Casimir inequalities for the spin-½ Heisenberg kagome strip

Each cell n ∈ ℤ has spins aₙ, bₙ, cₙ, dₙ and fₙ of length ½ (ħ = 1), and

H = Σₙ [aₙ·cₙ + bₙ·cₙ + cₙ·dₙ + cₙ·fₙ + aₙ·dₙ + bₙ·fₙ + 2 (dₙ·aₙ₊₁ + fₙ·bₙ₊₁)].

Bound the ground-state energy per cell, e, in exact rationals by adding angular momenta.

Bounds and percentage ranges are rounded outwards (lower ends down, upper ends up), but a fraction's decimal after ≈ is rounded to the nearest. The gap and percentages come from the printed bounds.

Averaged over n, let x = ⟨aₙ·cₙ + bₙ·cₙ + cₙ·dₙ + cₙ·fₙ⟩/4, y = ⟨aₙ·dₙ + bₙ·fₙ⟩/2 and z = ⟨dₙ·aₙ₊₁ + fₙ·bₙ₊₁⟩/2, so that e = 4x + 2y + 4z. A block here is two groups of spins, with one coupling inside each and one between them. The pairs in a group of total length A add up to [A(A + 1) − Σs(s + 1)]/2, and groups of lengths A ≥ B have a scalar product in [−B(A + 1), AB]. A block's lowest level, averaged over its images under the lattice's symmetries, is a linear inequality on the means, and a linear program combines these.

Single bonds give x ≥ −3/4, y ≥ −3/4 and z ≥ −3/4, so e ≥ −3 − 3/2 − 3 = −15/2 = −7.5.

Blocks of three spins:
- (a₁ + c₁ + d₁)² ≥ 3/4 (spin ½ or more) puts its three pairs' sum at or above (3/4 − 3×3/4)/2, so 2x + y ≥ −3/4 (the last optimum had −9/4).
Then e = 2(2x + y) + 4z ≥ −3/2 − 3 = −9/2 = −4.5. An optimal point is x = −1/4, y = −1/4, z = −3/4. Such blocks of four, five or six gain nothing in x, y and z alone.

Bring in the uncoupled p = ⟨cₙ·aₙ₊₁ + cₙ·bₙ₊₁ + dₙ·cₙ₊₁ + fₙ·cₙ₊₁⟩/4 and q = ⟨aₙ·aₙ₊₁ + bₙ·bₙ₊₁ + dₙ·dₙ₊₁ + fₙ·fₙ₊₁⟩/4, which must cancel in the end:
- With a₁ + c₁ + a₂ of length ½ or 3/2, 3 d₁·(a₁ + c₁ + a₂) + a₁·c₁ + a₁·a₂ + c₁·a₂ is at least −9/4 − 3/4 = −3 or −15/4 + 3/4 = −3, so 4x + 3y + 3z + p + q ≥ −3.
- d₁·(c₁ + a₂) ≥ −½×(1 + 1), so x + z ≥ −1.
- (c₁ + d₁ + a₂)² ≥ 3/4 (spin ½ or more) puts its three pairs' sum at or above (3/4 − 3×3/4)/2, so x + z + p ≥ −3/4.
- With a₁ + c₁ of length 0 or 1, −2 a₂·(a₁ + c₁) + a₁·c₁ is at least 0 − 3/4 = −3/4 or −1 + 1/4 = −3/4, so x − 2p − 2q ≥ −3/4.
- (a₁ + d₁ + a₂)² ≥ 3/4 (spin ½ or more) puts its three pairs' sum at or above (3/4 − 3×3/4)/2, so y + z + q ≥ −3/4.
Then e = (1/3)(4x + 3y + 3z + p + q) + (x + z) + (x + z + p) + (2/3)(x − 2p − 2q) + (y + z + q) ≥ −1 − 1 − 3/4 − 1/2 − 3/4 = −4. An optimal point is x = −1/4, y = 0, z = −3/4, p = 1/4, q = 0.

All two-group blocks of up to six among seven consecutive spins (ordered a₁, b₁, c₁, d₁, f₁, a₂, …), with 12 unknowns, give e ≥ −207/52 ≈ −3.9808 from 10 inequalities, a separate certificate that is not printed. The uncoupled p and q were picked with hindsight, by trying subsets of the means in this program's certificate.

From above, take products of blocks in which two groups at full length are coupled to their least total spin. The projection theorem gives the moments, and a bond between blocks has their product. Periods of 1 and 2 cells were searched.
- Single spins, repeated every cell: point a₁, b₁, c₁ up and d₁, f₁ down. Then x = (2×1/4 − 2×1/4)/4 = 0, y = −1/4 and z = −1/4, so e ≤ −3/2 = −1.5.
- Pairs, repeated every cell: couple d₁ with a₂ to a singlet, so that ⟨d₁·a₂⟩ = −3/4; likewise f₁ with b₂; point c₁ up. Then x = 0, y = 0 and z = −3/4, so e ≤ −3.
- Up to five spins, repeated every two cells: couple c₁ + a₂ (spin 1) with d₁ + c₂ (spin 1) to a singlet, so that, for example, ⟨c₁·d₁⟩ = −1/2; couple f₁ with b₂ to a singlet, so that ⟨f₁·b₂⟩ = −3/4; likewise d₂ with a₃; likewise f₂ with b₃. Then x = (6×0 − 2×1/2)/8 = −1/8, y = 0 and z = (−1/2 − 3×3/4)/4 = −11/16, so e ≤ −13/4 = −3.25.

Numerically, weighted clusters of 13 spins certify e ≥ −3.605 (0.3 s for the best cluster tried), and a matrix-product state of bond dimension 32 certifies e ≤ −3.552 (1 s). The gap between the rational bounds −207/52 (from all two-group blocks) and −13/4 is 0.731, about 21% of |e| ≈ 3.552. By the numerical bounds, the rational lower bound's own error is 51 to 59% of that gap.

The matrix-product state has x = −0.2115, y = −0.0311, z = −0.6610, p = 0.1403 and q = 0.0276 (uncertified). Its excess over −4 is the sum of each inequality's slack times its multiplier:

inequality | slack | multiplier | product
4x + 3y + 3z + p + q ≥ −3 | 0.2456 | 1/3 | 0.0819
x + z ≥ −1 | 0.1275 | 1 | 0.1275
x + z + p ≥ −3/4 | 0.0178 | 1 | 0.0178
x − 2p − 2q ≥ −3/4 | 0.2027 | 2/3 | 0.1351
y + z + q ≥ −3/4 | 0.0855 | 1 | 0.0855

These products, from the rounded means, add up to 0.4478.